Exact dimer ground states of a spin-2 chain with one dimer per cell

Each cell n ∈ ℤ has spins aₙ and bₙ of length 2 (ħ = 1), in that order. With Tₙ = aₙ + bₙ,

H = D + λV, D = Σₙ 0.5 Tₙ², V = Σₙ [aₙ·Tₙ₊₁ + aₙ₊₁·Tₙ].

Singlets on these dimers have energy 0. Bracket the range −λ₋ ≤ λ ≤ λ₊ in which no state is lower.

Bounds are rounded outwards (lower ones down, upper ones up), but values after ≈ are rounded to the nearest. Percentages come from the printed bounds.

If C is a spin, or a sum of spins, outside a dimer of total spin T, and has length at most ℓ, then −r T²/2 ≤ C·T ≤ ℓ T²/2, with r = 1 for ℓ = ½ and ℓ + 1 otherwise, the triplet being the worst case. H ≥ 0 as long as each dimer's term in D pays for its terms in λV.

For λ > 0, the terms of V, grouped by dimer, obey (aₙ₋₁ + aₙ₊₁)·Tₙ ≥ −5 Tₙ²/2, so λ₊ ≥ 1/5. H is also the sum of the translates of

0.25 T₁² + 0.25 T₂² + λ[a₁·T₂ + a₂·T₁],

which on a₁…b₂ first turns negative at |λ| = 0.5000 for total spin 0, 0.2055 for 1, 0.2788 for 2 and 0.3701 for 3 (and no sooner for any other), so λ₊ ≥ 0.205.

Any state with ⟨λV⟩ < 0 wins once |λ| > ⟨D⟩/|⟨V⟩|. Trial states that gained little or nothing are left out. As a product state that repeats every two cells, couple b₁ + a₃ (spin 4) with a₂ to total spin 2, pointing up, so that, for example, ⟨b₁·a₂⟩ = −5, ⟨bᶻ₁⟩ = 5/3 and ⟨aᶻ₂⟩ = −4/3; point b₂ down. Per cell this has ⟨D⟩ = 157/18 and ⟨V⟩ = −85/6, so λ₊ ≤ 157/255 ≈ 0.6157. The best state of a finite run, with singlets elsewhere, gives λ₊ ≤ 0.4111 on a₁…b₂ (total spin 1) and 0.3227 on a₁…b₃ (1). Matrix-product states of bond dimension χ give λ₊ ≤ 0.9358/3.2305 ≤ 0.2897 (χ = 8), 0.5070/1.8501 ≤ 0.2741 (χ = 16) and 0.4704/1.7249 ≤ 0.2728 (χ = 32). Sharing each term among its copies in a cluster, equally or optimally, gives these lower bounds on λ₊:

best cluster tried of each length | equal shares | optimized | short of 0.2728 by | time
a₁…b₂ | 0.205 | 0.205 | 25% | 0.05 s
a₁…a₃ | 0.183 | 0.210 | 23% | 0.2 s
a₁…b₃ | 0.215 | 0.244 | 11% | 7 s

So 0.244 ≤ λ₊ ≤ 0.2728. The lower bound comes from the row a₁…b₃, and the upper from the state with χ = 32, by separate certificates that are not printed.

For λ < 0, the terms of −V, grouped by dimer, obey −(aₙ₋₁ + aₙ₊₁)·Tₙ ≥ −4 Tₙ²/2, so λ₋ ≥ 1/4. H is also the sum of the translates of

0.25 T₁² + 0.25 T₂² + λ[a₁·T₂ + a₂·T₁],

which on a₁…b₂ first turns negative at |λ| = 0.2711 for total spin 1, 0.3281 for 2, 0.3834 for 3 and 0.4365 for 4 (and no sooner for any other), so λ₋ ≥ 0.271.

As a product state that repeats every cell, point a₁, b₁ up. Per cell this has ⟨D⟩ = 10 and ⟨V⟩ = 16, so λ₋ ≤ 5/8 ≈ 0.6250. Finite runs give λ₋ ≤ 0.5423 on a₁…b₂ (total spin 1) and 0.4075 on a₁…b₃ (1). Matrix-product states give λ₋ ≤ 2.0734/5.3864 ≤ 0.385 (χ = 4), 1.0970/3.2055 ≤ 0.3423 (χ = 8), 0.6721/2.0484 ≤ 0.3282 (χ = 16) and 0.6648/2.0312 ≤ 0.3273 (χ = 32). Clusters give these lower bounds on λ₋:

best cluster tried of each length | equal shares | optimized | short of 0.3273 by | time
a₁…b₂ | 0.271 | 0.271 | 17% | 0.05 s
a₁…a₃ | 0.236 | 0.274 | 16% | 0.2 s
a₁…b₃ | 0.271 | 0.306 | 6.5% | 5 s

So 0.306 ≤ λ₋ ≤ 0.3273. The lower bound comes from the row a₁…b₃, and the upper from the state with χ = 32, by separate certificates that are not printed.